A two-dimensional donor in a disc with a harmonic potential: hypervirial bounds

In effective atomic units, H = −½∇² − 1/r + 0.03125r² acts in the 2D continuum region r < 4, with ψ = 0 at r = 4. States go as e^(imφ). Use moments of the density to locate E, the second level with m = −2, and its force on the wall at r = R = 4, meaning −∂E/∂R at fixed potential. Levels are counted within that sector.

Bounds, including intermediate ones, are rounded outwards (lower ones down, upper ones up). Gaps come from the printed numbers.

With r = 4x and e = 32E, u = √r × (radial function) obeys −u″ + Qu = eu, where Q = (15/4)/x² − 8/x + 16x². Let ∫u² dx = 1 and w = u′(1)². For g(0) = 0, the commutator with g∂ + ∂g gives ⟨Dg⟩ = g(1)w, where Dg = ½g‴ + 2(e − Q)g′ − Q′g. So
  g = x: w = 2e + 8⟨1/x⟩ − 64⟨x²⟩
  g = x²: w = 4e⟨x⟩ − (15/2)⟨1/x⟩ + 24 − 96⟨x³⟩
  g = x³: w = 6e⟨x²⟩ − 12 + 40⟨x⟩ − 128⟨x⁴⟩
  g = x⁴: w = 8e⟨x³⟩ − (21/2)⟨x⟩ + 56⟨x²⟩ − 160⟨x⁵⟩
  g = x⁵: w = 10e⟨x⁴⟩ + 72⟨x³⟩ − 192⟨x⁶⟩
  g = x⁶: w = 12e⟨x⁵⟩ + (45/2)⟨x³⟩ + 88⟨x⁴⟩ − 224⟨x⁷⟩
  g = x⁷: w = 14e⟨x⁶⟩ + 60⟨x⁴⟩ + 104⟨x⁵⟩ − 256⟨x⁸⟩
  g = x⁸: w = 16e⟨x⁷⟩ + (231/2)⟨x⁵⟩ + 120⟨x⁶⟩ − 288⟨x⁹⟩
If Dg > 0 inside and g(1) ≤ 0, the two sides have opposite signs, so no level has that e. Dg is linear in e, so checking two energies excludes all between. The windows below are placed knowing the levels, from local-energy bounds.

g = −x² + 18x³ − 183x⁴ + 728x⁵ − 1390x⁶ + 1386x⁷ − 700x⁸ + 142x⁹ has g(1) = 0 and
  x·Dg = e(−4x² + 108x³ − 1464x⁴ + 7280x⁵ − 16680x⁶ + 19404x⁷ − 11200x⁸ + 2556x⁹) + 15/2 − 240x + (5283/2)x² − 10248x³ + 21237x⁴ − 41464x⁵ + 92574x⁶ − 196512x⁷ + 330672x⁸ − 354816x⁹ + 201600x¹⁰ − 45440x¹¹.
At e = 28 that is 15/2 − 240x + (5059/2)x² − 7224x³ − 19755x⁴ + 162376x⁵ − 374466x⁶ + 346800x⁷ + 17072x⁸ − 283248x⁹ + 201600x¹⁰ − 45440x¹¹, which stays above 0.37 on 0 < x < 1, coming closest near x = 0.07.
At e = 36 that is 15/2 − 240x + (4995/2)x² − 6360x³ − 31467x⁴ + 220616x⁵ − 507906x⁶ + 502032x⁷ − 72528x⁸ − 262800x⁹ + 201600x¹⁰ − 45440x¹¹, which stays above 0.3 on 0 < x < 1, coming closest near x = 0.07.
This excludes 28 ≤ e ≤ 36.

g = 2x − 36x² + 333x³ − 1694x⁴ + 4790x⁵ − 7727x⁶ + 7085x⁷ − 3442x⁸ + 689x⁹ has g(1) = 0 and
  x·Dg = e(4x − 144x² + 1998x³ − 13552x⁴ + 47900x⁵ − 92724x⁶ + 99190x⁷ − 55072x⁸ + 12402x⁹) + 286 − 4860x + 31107x² − 94992x³ + (348957/2)x⁴ − 297500x⁵ + 610329x⁶ − 1200432x⁷ + 1824552x⁸ − 1813760x⁹ + 991296x¹⁰ − 220480x¹¹.
At e = 40 that is 286 − 4700x + 25347x² − 15072x³ − (735203/2)x⁴ + 1618500x⁵ − 3098631x⁶ + 2767168x⁷ − 378328x⁸ − 1317680x⁹ + 991296x¹⁰ − 220480x¹¹, which stays above 1.6 on 0 < x < 1, coming closest near x = 0.65.
At e = 47 that is 286 − 4672x + 24339x² − 1086x³ − (924931/2)x⁴ + 1953800x⁵ − 3747699x⁶ + 3461498x⁷ − 763832x⁸ − 1230866x⁹ + 991296x¹⁰ − 220480x¹¹, which stays above 0.31 on 0 < x < 1, coming closest near x = 0.74.
This excludes 40 ≤ e ≤ 47.

Local-energy bounds show that the second level is the only one between e = 47 and 90, with the next Δ ≈ 61.7 higher. For each degree of g, linear programs extend chains of excluded windows inwards from those two values until the steps become small, each aimed part of the way to the known level and checked exactly. On what is left, any g with g(1) = 1 puts w between the extremes of Dg.
degree | new windows | e ≥ | e ≤ | gap/Δ | w ≥ | w ≤ | seconds
4 | 0 | 47 | 90 | 0.70 | – | – | 0.05
6 | 0 | 47 | 90 | 0.70 | – | – | 0.07
8 | 0 | 47 | 90 | 0.70 | – | – | 0.09
10 | 3 | 53 | 90 | 0.60 | – | – | 0.2
12 | 14 | 57.1 | 61.5 | 0.071 | 108.9 | 117.9 | 0.6
14 | 13 | 58.68 | 59.43 | 0.012 | 112.1 | 113.7 | 0.7
16 | 13 | 58.883 | 58.980 | 0.0016 | 112.58 | 112.79 | 0.9
The best of these give 1.8400 ≤ E ≤ 1.8432, and the force w/(2R³) = w/128 lies between 0.8795 and 0.8812.

The eigenfunction has e ≈ 58.9, ⟨1/x⟩ ≈ 2.255, ⟨x⟩ ≈ 0.5548 and ⟨x²⟩ ≈ 0.3627 (uncertified), so the first relation reads w ≈ 117.8 + 18.0 − 23.2 ≈ 113.